Glauber dynamics of the Ising antiferromagnet on the sawtooth chain

Every site of the sawtooth chain (each base site has 2 base bonds and 2 slanted bonds; each tip site has 2 slanted bonds) has a spin + or −. A configuration's weight has a factor 1/3 per bond with equal spins. At rate 1 each site is redrawn given the rest. Bound the generator's least nonzero decay rate Δ, for all large periodic systems whose length is a multiple of 6 cells.

All bounds and ranges are rounded outwards (lower limits down, upper ones up). The percentage width comes from the printed bounds.

Dobrushin's bound. A one-site difference between two coupled copies heals at rate 1. It spreads to a neighbour no faster than its influence, the total variation by which it changes that neighbour's law. So Δ ≥ 1 − Σ influence. Throughout, outside neighbours are treated as independent, even if shared or adjacent, which only adds cases. A site's law, as one neighbour (the partner) changes, with one row for each value of its odds:
other neighbours | odds +:− without the partner | P(+) if the partner is +, − | influence
base site, base bond:
base +, slanted ++ | 1:27 | 1/82, 1/10 | 18/205
base +, slanted +− | 1:3 | 1/10, 1/2 | 2/5
base +, slanted −− | 3:1 | 1/2, 9/10 | 2/5
base −, slanted −− | 27:1 | 9/10, 81/82 | 18/205
base site, slanted bond:
base ++, slanted + | 1:27 | 1/82, 1/10 | 18/205
base ++, slanted − | 1:3 | 1/10, 1/2 | 2/5
base +−, slanted − | 3:1 | 1/2, 9/10 | 2/5
base −−, slanted − | 27:1 | 9/10, 81/82 | 18/205
tip site, slanted bond:
slanted + | 1:3 | 1/10, 1/2 | 2/5
slanted − | 3:1 | 1/2, 9/10 | 2/5
Here weighting base and tip sites 3:2 multiplies each term by the neighbour's weight over the site's, and 1 − max(2·2/5 + (4/3)·2/5, 3·2/5) is −1/3, so it fails.

Pairs. Minus the generator is a sum H of projectors hₓ = 1 − (conditional average over site x), which commute unless adjacent, so H² ≥ H + Σ{h,h′} over bonds. Also {h,h′} ≥ −c(th + h′/t) for any t > 0, with c the two sites' maximal correlation given the rest. The largest distinct values:
bond | their odds without each other | joint weights | c²
base | 1:3, 1:3 | [[1,9], [9,9]] | 72²/(10·18·10·18) = 4/25
slanted | 1:3, 1:3 | [[1,9], [9,9]] | 72²/(10·18·10·18) = 4/25
So the largest c on each bond equals the largest influence, and this gains nothing on Dobrushin.

Clusters. A semidefinite program shares the products in H² among the bonds and the connected sets of k sites, so that each set's Σb{h,h′} + Σah is ≥ 0 for every boundary. Then Δ ≥ 1 − Σa, summed over the sets that contain a site.
k | shapes | boundary cases | Δ ≥ (each a constant) | Δ ≥ (each a depends on the neighbours) | unknowns in the latter | seconds
2 | 2 | 18 | fails (≈ −0.29) | fails (≈ −0.25) | 20 | 0.03
3 | 4 | 87 | 0.199 | 0.271 | 98 | 0.2
4 | 5 | 225 | 0.271 | 0.305 | 194 | 3
5 | 9 | 723 | 0.310 | 0.323 | 416 | 51
Without the positive products of non-neighbours, k = 5 gives 0.280.

Upper bound. Δ ≤ ⟨H²⟩/⟨H⟩ for any test function. Take Σεₓuₓ, with u = 1, −1 on +, − and ε having phases in multiples of π/3 whose differences have mean cosine −1 on base bonds and 0 on slanted bonds (averaging over the pattern's symmetric images gives every such bond that mean), of size 4:1 on base and tip sites. With dₓ = hₓuₓ, the ratio is 1 + 2Σ_bonds Re(ε*ε′)⟨dd′⟩/Σ_sites |ε|²⟨d²⟩. Each average lies between its extremes over all boundary conditions of a surrounding patch:
patch | ⟨d²⟩ base | ⟨d²⟩ tip | ⟨dd′⟩ base | ⟨dd′⟩ slanted | Δ ≤
7 sites (0.02 s) | 0.594 to 0.62 | 0.755 to 0.787 | 0.187 to 0.196 | 0.237 to 0.248 | 0.442
10 sites (0.02 s) | 0.603 to 0.611 | 0.767 to 0.776 | 0.19 to 0.193 | 0.241 to 0.245 | 0.424
14 sites (0.04 s) | 0.6062 to 0.6069 | 0.771 to 0.7718 | 0.1915 to 0.1918 | 0.2425 to 0.2428 | 0.416
20 sites (1 s) | 0.60656 to 0.60658 | 0.77142 to 0.77144 | 0.191627 to 0.191633 | 0.242625 to 0.242631 | 0.415
Per cell, the last is 1 + (−32·0.191627)/(16·0.60658 + 0.77144). So 0.323 ≤ Δ ≤ 0.415, a width of 22% of the upper bound.